Zero-range trimers of two identical ²³Na bosons and one ¹⁶¹Dy atom

Two identical ²³Na bosons and one ¹⁶¹Dy atom are at rest in the continuum, with orbital angular momentum L = 0. Units are such that ħ²/2m = 1 and 1/7. The ²³Na–¹⁶¹Dy and ²³Na–²³Na pairs have zero-range s-wave forces, which act only while the third particle's wave number q is below Λ = 1. The scattering length is a₁ = −20, −100, −1000, ∞, 5000, 300 or 20 for the first, with a₂ = ∞. Enclose the trimers' energies E = −B.

Bounds and ranges are rounded outwards (lower ends down, upper ends up), with λ and each entry of Schur's maximum rounded up. Percentage excesses and successive ratios come from the printed bounds.

Counting levels. Below the dimer threshold, the number of levels under −B equals the number of eigenvalues above 1 of the Skorniakov–Ter-Martirosian kernel K(q, q′) on 0 < q < Λ (Birman–Schwinger). With k = ħ²/2m, a pair ij and its spectator l have kinetic energy κp² + νq², where κ = kᵢ + kⱼ and ν = kₗ + kᵢkⱼ/κ, and d(q) is the pair's inverse scattering amplitude. Passing a particle k from a pair κ to a pair κ′ contributes w/(π sin φ) times the Legendre function Q₀(z) = artanh(1/z), where sin φ = k/√(κκ′) and w counts the exchanges:
²³Na–¹⁶¹Dy has κ = 8/7 and ν = 9/8, so d₁(q) = √((63/64)q² + (7/8)B) − 1/a₁;
²³Na–²³Na has κ = 2 and ν = 9/14, so d₂(q) = √((9/28)q² + (1/2)B) − 1/a₂;
w = 1 and sin φ ≈ 0.1250 give K₁₁ ≈ 2.546 Q₀[((8/7)q² + (8/7)q′² + B)/((2/7)qq′)]/√(d₁(q) d₁(q′));
w = √2 and sin φ ≈ 0.6614 give K₁₂ ≈ 0.6806 Q₀[(2q² + (8/7)q′² + B)/(2qq′)]/√(d₁(q) d₂(q′)).
K is symmetric, and its other blocks vanish. These decimals are rounded, and everything is calculated from the unrounded κ, ν and sin φ.

Scale invariance. At B = 1/a = 0 and without the cut-off, each block multiplies q^(is − 1/2) by 2w sinh(φs)/[s sin 2φ cosh(πs/2)], with q measured in units of √κ. At s = 0 these form the matrix [1.0105, 2.0604; 2.0604, 0], whose top eigenvalue is at most λ = 2.627. It falls to 1 at s₀ ∈ [1.08523, 1.08524], so when every a is infinite there is an Efimov tower, with energy ratios tending to exp(2π/s₀) ≈ 326.9. Since Q₀ is positive and falls as B grows, Schur's test rules out levels below −B if d(q) ≥ λq√(ν/κ) for all q < Λ. Take a₁ = ∞. The worst q is Λ, so B ≤ max of κ(λΛ√(ν/κ) + 1/a)² − νΛ², that is of 6.64 and 3.80.

Sharper tests. A trace of K² or K⁴ below 1 also excludes levels. For two-sided bounds, K is interpolated at n Gauss points on each of about 5 panels (more at shallower depths). Analyticity bounds the error in the Hilbert–Schmidt norm by a δ ∝ 3⁻ⁿ, and no eigenvalue moves by more. For the lowest level:
test | B ≥ | B ≤ | its excess over the best lower bound | time
Schur's test | – | 6.64 | 11770% | <0.01 s
tr K² < 1 | – | 0.0995 | 78% | 0.07 s
tr K⁴ < 1 | – | 0.0633 | 13% | 0.06 s
n = 7, δ ≈ 0.13 | 0.028 | 0.11 | 97% | 0.09 s
n = 10, δ ≈ 0.0048 | 0.0546 | 0.0573 | 2.4% | 0.1 s
n = 14, δ ≈ 5.9×10⁻⁵ | 0.055921 | 0.055954 | 0.029% | 0.1 s
n = 19, δ ≈ 2.4×10⁻⁷ | 0.05593756 | 0.05593781 | 0.00045% | 0.2 s
At that level K's largest eigenvalues in size are about 1.000, −0.615, 0.186, −0.121 and 0.036; all but the 1 are slack in the traces. The leading eigenvector is 62% ²³Na–¹⁶¹Dy and 38% ²³Na–²³Na. As the depth below threshold shrinks, the three highest eigenvalues rise (uncertified; the trace runs over all, unrounded):
depth | first | second | third | tr K²
6 | 0.0359 | 0.00013 | 6.7×10⁻⁷ | 0.001779
0.6 | 0.3478 | 0.0181 | 0.00120 | 0.1660
0.06 | 0.9813 | 0.1779 | 0.0342 | 1.374
0.006 | 1.497 | 0.4877 | 0.1522 | 3.467
0.0006 | 1.829 | 0.8248 | 0.3395 | 5.776
6×10⁻⁶ | 2.183 | 1.380 | 0.7777 | 10.46
6×10⁻⁸ | 2.349 | 1.749 | 1.173 | 15.16

The spectrum, with n = 19 (14 for the last column) and up to five levels. Depths are measured from the threshold.
a₁ | threshold B | depths of the levels | any other is shallower than
−20 | 0 | [0.04244, 0.04245] | 1×10⁻⁹
−100 | 0 | [0.05306, 0.05307]; [4.187×10⁻⁵, 4.188×10⁻⁵] | 1×10⁻⁹
−1000 | 0 | [0.05564, 0.05565]; [0.0001490, 0.0001491]; [2.646×10⁻⁹, 2.650×10⁻⁹] | 1×10⁻⁹
∞ | 0 | [0.055937, 0.055938]; [0.00016549, 0.00016550]; [5.0616×10⁻⁷, 5.0619×10⁻⁷]; [1.5482×10⁻⁹, 1.5485×10⁻⁹] | 1×10⁻⁹
5000 | 4.571×10⁻⁸ | [0.05599, 0.05600]; [0.0001688, 0.0001689]; [6.697×10⁻⁷, 6.699×10⁻⁷] | 1×10⁻⁹
300 | 1.270×10⁻⁵ | [0.05690, 0.05691]; [0.0002150, 0.0002151]; [1.188×10⁻⁹, 1.191×10⁻⁹] | 1×10⁻⁹
20 | 0.002857 | [0.06887, 0.06888]; [4.132×10⁻⁵, 4.134×10⁻⁵] | 3×10⁻⁷
At a = ∞ successive ratios lie in [337.9, 338.1], [326.9, 327.0] and [326.8, 327.0], against the limit of about 326.9.